LiH³⁺ at a bond length of 1.5, 3pσ state: a lower bound for an excited state, by cutting at its nodes

An electron moves around two fixed nuclei on the z axis: A, of charge 3, at z = −0.75, and B, of charge 1, at z = 0.75. Its distances are a from A and b from B. In atomic units, without the constant Coulomb energy between A and B,
  H = −∇²/2 + V, with V = −3/a − 1/b.
Use the prolate spheroidal coordinates λ = 2(a + b)/3 and μ = 2(a − b)/3, and let p = λ² − μ², so that λ ≥ 1, −1 ≤ μ ≤ 1 and V = 8μ/(3p) − 16λ/(3p). The eigenfunctions with angular momentum 0 about the axis can be taken to be a function of λ times a function of μ. E is the energy of the one with one node in λ and one node in μ, named here by its united-atom limit. Numerically, E ≈ −0.918556 (computed). The task is to prove E ≥ −0.919 without a basis set.

On functions of λ and μ, 1.125p(H + 0.919) acts as the sum of
  L = −(λ² − 1)∂²/∂λ² − 2λ∂/∂λ + 1.033875λ² − 6λ and
  M = −(1 − μ²)∂²/∂μ² + 2μ∂/∂μ + 3μ − 1.033875μ².
Let F be L's eigenvalue with one node, and G be M's with one node. If −0.919 is replaced by a higher energy, F + G falls, because p > 0, and it vanishes at E. So the claim is that F + G ≥ 0. Numerically F ≈ −2.03809 and G ≈ 2.04146, so the two lower bounds can afford to lose 0.00337 between them.

To bound an eigenvalue with n nodes, cut the range at any n points. Vanishing there is n conditions, so by the min–max principle the eigenvalue is at least the lowest of the pieces' own lowest eigenvalues, for functions that vanish at the cuts. Nothing is lost if the cuts are at the true nodes. By Barta's inequality, a piece's lowest eigenvalue is at least the infimum of w = Lφ/φ, or Mφ/φ, for any smooth φ that is positive inside it. Take φ to be exp(−S) times a factor that vanishes at the cuts, with separate coefficients in S on each piece. Each round works on one variable, and first tries moving its cuts, if any are free to move. If there are none, or that wins back too little of the loss, it adds a term instead. The terms to try are drawn at random from a short list, with some constants sized from the computed mean of λ on its outermost piece. They are judged by the total over the pieces, since moving the cuts can share out a gain. Optimized values are only computed. The losses come from the printed numbers, as does the final percentage, which is rounded up.

A hydrogen-like 3p orbital with this energy has its radial node at r ≈ 1.48. At that distance from the axis in the midplane, λ = √(1 + 16r²/9), so first cut at λ = 2.2.
On 1 ≤ λ ≤ 2.2, with φ = (2.2 − λ) exp(−αλ),
  w = −α²(λ² − 1) + (2α − 6)λ + 1.033875λ² − 2α(λ² − 1)/(2.2 − λ) + 2λ/(2.2 − λ).
The best choice is α ≈ 0.388, for which inf w ≈ −2.87.
On λ ≥ 2.2, with φ = (λ − 2.2) exp(−αλ),
  w = −α²(λ² − 1) + (2α − 6)λ + 1.033875λ² + 2α(λ² − 1)/(λ − 2.2) − 2λ/(λ − 2.2).
The best choice is α ≈ 0.793, for which inf w ≈ −1.78.

First cut μ at the node of the united atom's spherical harmonic, μ = 0.
On −1 ≤ μ ≤ 0, with φ = −μ exp(−αμ),
  w = 2α(1 − μ²)/μ + 2 − α²(1 − μ²) + (3 − 2α)μ − 1.033875μ².
The best choice is α ≈ 0.000, for which inf w ≈ −2.0.
On 0 ≤ μ ≤ 1, with φ = μ exp(−αμ),
  w = 2α(1 − μ²)/μ + 2 − α²(1 − μ²) + (3 − 2α)μ − 1.033875μ².
The best choice is α ≈ 0.192, for which inf w ≈ 3.6.

Round 1. The bounds lose 0.83 on F and 4.0 on G, so work on G. The lowest piece is −1 ≤ μ ≤ 0. A piece's level rises as it shrinks, so adjust the cut numerically, towards equal bounds. Rounded, the new cut is at μ = −0.535, and inf w on the pieces is 1.766 and 1.770.

Round 2. The bounds lose 0.83 on F and 0.28 on G, so work on F. The lowest piece is 1 ≤ λ ≤ 2.2. A piece's level rises as it shrinks, so adjust the cut numerically, towards equal bounds. Rounded, the new cut is at λ = 2.06, and inf w on the pieces is −2.42 and −2.41.

Round 3. The bounds lose 0.38 on F and 0.28 on G, so work on F. An attempt to move the cut gains little. The piece whose bound is furthest below its own computed level is λ ≥ 2.06, where the best S is about 0.8λ, for which w is 5.32, −1.37, −2.41, 2.12 and 33.70 at λ = 2.2, 2.8, 4, 7.1 and 13.2. Try another term in S:
  term | inf w on each piece
  ln(1 + λ) | −2.252, −1.794
  ln(5 + λ) | −2.274, −2.071
  1/λ | −2.279, −1.965
  λ² | −2.287, −2.413
On the unbounded piece, λ² or λ³ would send w to −∞, so neither is ever used there, and the last entry in such a row is just the old bound.
Keep ln(1 + λ), which has the highest total, so that S = αλ + β ln(1 + λ).

Round 4. The bounds lose 0.21 on F and 0.28 on G, so work on G. An attempt to move the cut gains little. The piece whose bound is furthest below its own computed level is −0.535 ≤ μ ≤ 1, where the best S is about 0.75μ, for which w is 2.14, 2.24, 2.22, 2.07 and 1.86 at μ = −0.5, −0.1, 0.2, 0.6 and 0.9. Try another term in S:
  term | inf w on each piece
  1/(2 − μ) | 1.856, 2.035
  μ⁴ | 1.845, 1.983
  ln(2 + μ) | 1.848, 2.032
Keep 1/(2 − μ), which has the highest total, so that S = αμ + β/(2 − μ).

Round 5. The bounds lose 0.21 on F and 0.19 on G, so work on F. The lowest piece is 1 ≤ λ ≤ 2.06. A piece's level rises as it shrinks, so adjust the cut numerically, towards equal bounds. Rounded, the new cut is at λ = 2.004, and inf w on the pieces is −2.0586 and −2.0549.

Round 6. The bounds lose 0.021 on F and 0.19 on G, so work on G. The lowest piece is −1 ≤ μ ≤ −0.535. A piece's level rises as it shrinks, so adjust the cut numerically, towards equal bounds. Rounded, the new cut is at μ = −0.546, and inf w on the pieces is 1.995 and 1.987.

Round 7. The bounds lose 0.021 on F and 0.054 on G, so work on G. An attempt to move the cut gains little. The piece whose bound is furthest below its own computed level is −0.546 ≤ μ ≤ 1, where the best S is about 0.8242μ − 0.3/(2 − μ), for which w is 2.109, 2.119, 2.073, 1.991 and 2.073 at μ = −0.5, −0.1, 0.2, 0.6 and 0.9. Try another term in S:
  term | inf w on each piece
  1/(2 + μ) | 1.996, 2.037
  ln(2 − μ) | 1.996, 2.048
  μ⁶ | 1.996, 2.019
Keep ln(2 − μ), which has the highest total, so that S = αμ + β/(2 − μ) + γ ln(2 − μ).

Round 8. The bounds lose 0.021 on F and 0.045 on G, so work on G. The lowest piece is −1 ≤ μ ≤ −0.546. A piece's level rises as it shrinks, so adjust the cut numerically, towards equal bounds. Rounded, the new cut is at μ = −0.5492, and inf w on the pieces is 2.0378 and 2.0371.

Round 9. The bounds lose 0.021 on F and 0.0044 on G, so work on F. An attempt to move the cut gains little. The piece whose bound is furthest below its own computed level is λ ≥ 2.004, where the best S is about 1.01679λ − 1.014 ln(1 + λ), for which w is −1.159, −1.990, −2.050, −1.834 and −1.162 at λ = 2.1, 2.7, 4, 7.1 and 13.2. Try another term in S:
  term | inf w on each piece
  λ³ | −2.0546, −2.0549
  1/(1 + λ) | −2.0541, −2.0147
  λ² | −2.0544, −2.0549
Keep 1/(1 + λ), which has the highest total, so that S = αλ + β ln(1 + λ) + γ/(1 + λ).

Round 10. The bounds lose 0.016 on F and 0.0044 on G, so work on F. The lowest piece is 1 ≤ λ ≤ 2.004. A piece's level rises as it shrinks, so adjust the cut numerically, towards equal bounds. Rounded, the new cut is at λ = 1.99953, and inf w on the pieces is −2.03821 and −2.03816.

Round 11. The bounds lose 0.00012 on F and 0.0044 on G, so work on G. An attempt to move the cut gains little. The piece whose bound is furthest below its own computed level is −0.5492 ≤ μ ≤ 1, where the best S is about 1.01289μ + 0.2871/(2 − μ) + 0.69 ln(2 − μ), for which w is 2.0509, 2.0481, 2.0407, 2.0389 and 2.0467 at μ = −0.5, −0.1, 0.2, 0.6 and 0.9. Try another term in S:
  term | inf w on each piece
  ln(2 + μ) | 2.0378, 2.0409
  μ³ | 2.0378, 2.0409
  1/(2 + μ) | 2.0378, 2.0407
  μ² | 2.0378, 2.0416
  μ⁶ | 2.0378, 2.0414
Keep μ², which has the highest total, so that S = αμ + β/(2 − μ) + γ ln(2 − μ) + δμ².

Round 12. The bounds lose 0.00012 on F and 0.0037 on G, so work on G. The lowest piece is −1 ≤ μ ≤ −0.5492. A piece's level rises as it shrinks, so adjust the cut numerically, towards equal bounds. Rounded, the new cut is at μ = −0.54944, and inf w on the pieces is 2.04098 and 2.04092.

The bounds are now about −2.03821 and 2.04092, whose sum is safely positive. So it is enough to prove F ≥ −2.04 and G ≥ 2.04. On each piece, try subsets of the terms, and keep the fewest that leave room for rounding. Round their coefficients one at a time, optimizing the rest again. With these rounded coefficients, each piece's inequality is one for a polynomial on an interval, and is proved by Bernstein subdivision:
  1 ≤ λ ≤ 1.99953: φ = (1.99953 − λ) exp(−S) with S = 1.008λ − 0.89 ln(1 + λ) + 0.4/(1 + λ) gives w ≥ −2.04
  λ ≥ 1.99953: φ = (λ − 1.99953) exp(−S) with S = 1.016λ − 0.94 ln(1 + λ) + 0.32/(1 + λ) gives w ≥ −2.04
  −1 ≤ μ ≤ −0.54944: φ = (−0.54944 − μ) exp(−S) with S = 0.998μ + 0.54 ln(2 − μ) gives w ≥ 2.04
  −0.54944 ≤ μ ≤ 1: φ = (0.54944 + μ) exp(−S) with S = 0.8952μ + 0.133/(2 − μ) + 0.38 ln(2 − μ) − 0.02μ² gives w ≥ 2.04
Hence F + G ≥ 0, and E ≥ −0.919, which is within 0.049% of the computed E.